Replacing the long-range repulsion in a 13-dot piece of the square lattice by a short-range lower bound

The dots, with one orbital each, lie on a square grid:

 1   2
 3   4   5   6   7
         8   9  10
        11  12  13

The 17 nearest-neighbour bonds are 1–2, 3–4–5–6–7, 8–9–10, 11–12–13, 1–3, 2–4, 5–8, 6–9, 7–10, 8–11, 9–12 and 10–13. The Hamiltonian is H = −t Σ hᵢⱼ + U Σ nᵢ↑nᵢ↓ + Σ Vᵢⱼnᵢnⱼ, where hᵢⱼ = Σσ (c†ᵢσ cⱼσ + h.c.) hops along a bond. Here t = 1 and U = 6, so energies are in units of t. The last sum has each pair of dots once. At r spacings apart, Vᵢⱼ is 2/r rounded to 0.01.

E₀ is the lowest energy of this finite extended Hubbard model with three electrons. How much of the repulsion can a short-range model keep, while staying below it as an operator?

Bounds are rounded outwards (lower ones down, upper ones up), and the uniform repulsion W is rounded down. Errors come from the printed numbers.

Up to one-body terms the repulsion is ½Σᵢⱼ Vᵢⱼnᵢnⱼ, with Vᵢᵢ = U. Some of its rows are:
dot 1: 6.00, 2.00, 2.00, 1.41, 0.89, 0.63, 0.49, 0.71, 0.55, 0.45, 0.55, 0.47, 0.40
dot 2: 2.00, 6.00, 1.41, 2.00, 1.41, 0.89, 0.63, 0.89, 0.71, 0.55, 0.63, 0.55, 0.47
dot 3: 2.00, 1.41, 6.00, 2.00, 1.00, 0.67, 0.50, 0.89, 0.63, 0.49, 0.71, 0.55, 0.45
dot 4: 1.41, 2.00, 2.00, 6.00, 2.00, 1.00, 0.67, 1.41, 0.89, 0.63, 0.89, 0.71, 0.55
dot 5: 0.89, 1.41, 1.00, 2.00, 6.00, 2.00, 1.00, 2.00, 1.41, 0.89, 1.00, 0.89, 0.71
dot 6: 0.63, 0.89, 0.67, 1.00, 2.00, 6.00, 2.00, 1.41, 2.00, 1.41, 0.89, 1.00, 0.89

Put xᵢ = nᵢ − ρᵢ, with ρ = (0.29, 0.22, 0.26, 0.21, 0.14, 0.23, 0.19, 0.2, 0.32, 0.28, 0.17, 0.28, 0.21) rounded from the density of H's numerical ground state and adjusted so that Σxᵢ = 0; all eigenvalues below are on such neutral vectors. If V − W is positive semidefinite on them, dropping ½x·(V − W)x can only lower the energy. This is Onsager's argument, and it leaves the repulsion W and a one-body potential. The simpler model's ground state, tried in the full H, also gives an upper bound. A uniform on-site W can be as large as V's least eigenvalue, 3.070, whose charge pattern is (0.01, 0.01, −0.04, 0.09, −0.30, 0.37, −0.23, 0.35, −0.51, 0.34, −0.23, 0.34, −0.22). With W = 3.07, the dropped term's mean in H's numerical ground state is spread over V's eigenvectors as follows.

eigenvalue v | ⟨x²⟩ along it | ½(v − 3.07)⟨x²⟩
3.070 | 0.2420 | 0.000
3.316 | 0.2270 | 0.028
3.535 | 0.2189 | 0.051
3.576 | 0.2154 | 0.054
4.024 | 0.2346 | 0.112
4.182 | 0.2365 | 0.131
4.412 | 0.2234 | 0.150
4.590 | 0.2403 | 0.183
4.911 | 0.1901 | 0.175
6.540 | 0.1381 | 0.240
6.738 | 0.1421 | 0.261
9.697 | 0.0276 | 0.091

A small semidefinite program then chooses, for each of three ranges, a W that is positive semidefinite on neutral vectors and makes that mean nearly least, and V − W ⪰ 0 is checked exactly after rounding. The longest-ranged W is not shown. The table has each entry where some W isn't 0.

dot or pair | V | W on-site | W up to one bond
1 | 6.00 | 3.49 | 4.93
2 | 6.00 | 3.48 | 4.11
3 | 6.00 | 3.47 | 4.70
4 | 6.00 | 3.01 | 3.86
5 | 6.00 | 3.45 | 4.21
6 | 6.00 | 2.49 | 4.28
7 | 6.00 | 4.14 | 4.67
8 | 6.00 | 2.57 | 3.79
9 | 6.00 | 3.35 | 3.98
10 | 6.00 | 2.36 | 4.12
11 | 6.00 | 4.06 | 4.60
12 | 6.00 | 2.38 | 4.20
13 | 6.00 | 4.17 | 4.70
1–2 | 2.00 | 0 | 0.67
1–3 | 2.00 | 0 | 0.87
2–4 | 2.00 | 0 | 0.21
3–4 | 2.00 | 0 | 0.42
4–5 | 2.00 | 0 | 0.52
5–6 | 2.00 | 0 | 0.57
5–8 | 2.00 | 0 | 0.45
6–7 | 2.00 | 0 | 0.63
6–9 | 2.00 | 0 | 0.37
7–10 | 2.00 | 0 | 0.61
8–9 | 2.00 | 0 | 0.28
8–11 | 2.00 | 0 | 0.50
9–10 | 2.00 | 0 | 0.32
9–12 | 2.00 | 0 | 0.34
10–13 | 2.00 | 0 | 0.64
11–12 | 2.00 | 0 | 0.63
12–13 | 2.00 | 0 | 0.65

Each interacting model's energy is certified by Cholesky factorization in every spin sector, in about 0.1 s. The best determinant found gives −4.297, which is 0.328 above the last row's upper bound. Errors are measured from that bound, as shares of this correlation energy.

W | largest eigenvalue of V − W | dropped term's mean in H's state | Σ⟨nᵢ↑nᵢ↓⟩ in the simpler model | E₀ ≥ | E₀ ≤ | lower bound's error
none (Hartree) | 9.70 | 5.062 | 0.14 | −9.995 | −3.943 | 1637%
uniform on-site | 6.63 | 1.476 | 0.05 | −6.179 | −4.510 | 474%
on-site | 6.45 | 1.303 | 0.06 | −6.017 | −4.503 | 424%
up to one bond | 4.21 | 0.377 | 0.04 | −5.025 | −4.595 | 122%
up to two bonds | 2.97 | 0.118 | 0.03 | −4.749 | −4.618 | 38%
all of V | 0.00 | 0.000 | 0.03 | −4.626 | −4.625 | –

Cutting V off in the fluctuations x, while keeping the one-body potential, isn't safe. Taking U alone or U and the bonds' Vᵢⱼ as W leaves least eigenvalues of −2.93 and −2.55 in V − W, and gives energies of about −2.721 and −4.050, both above E₀.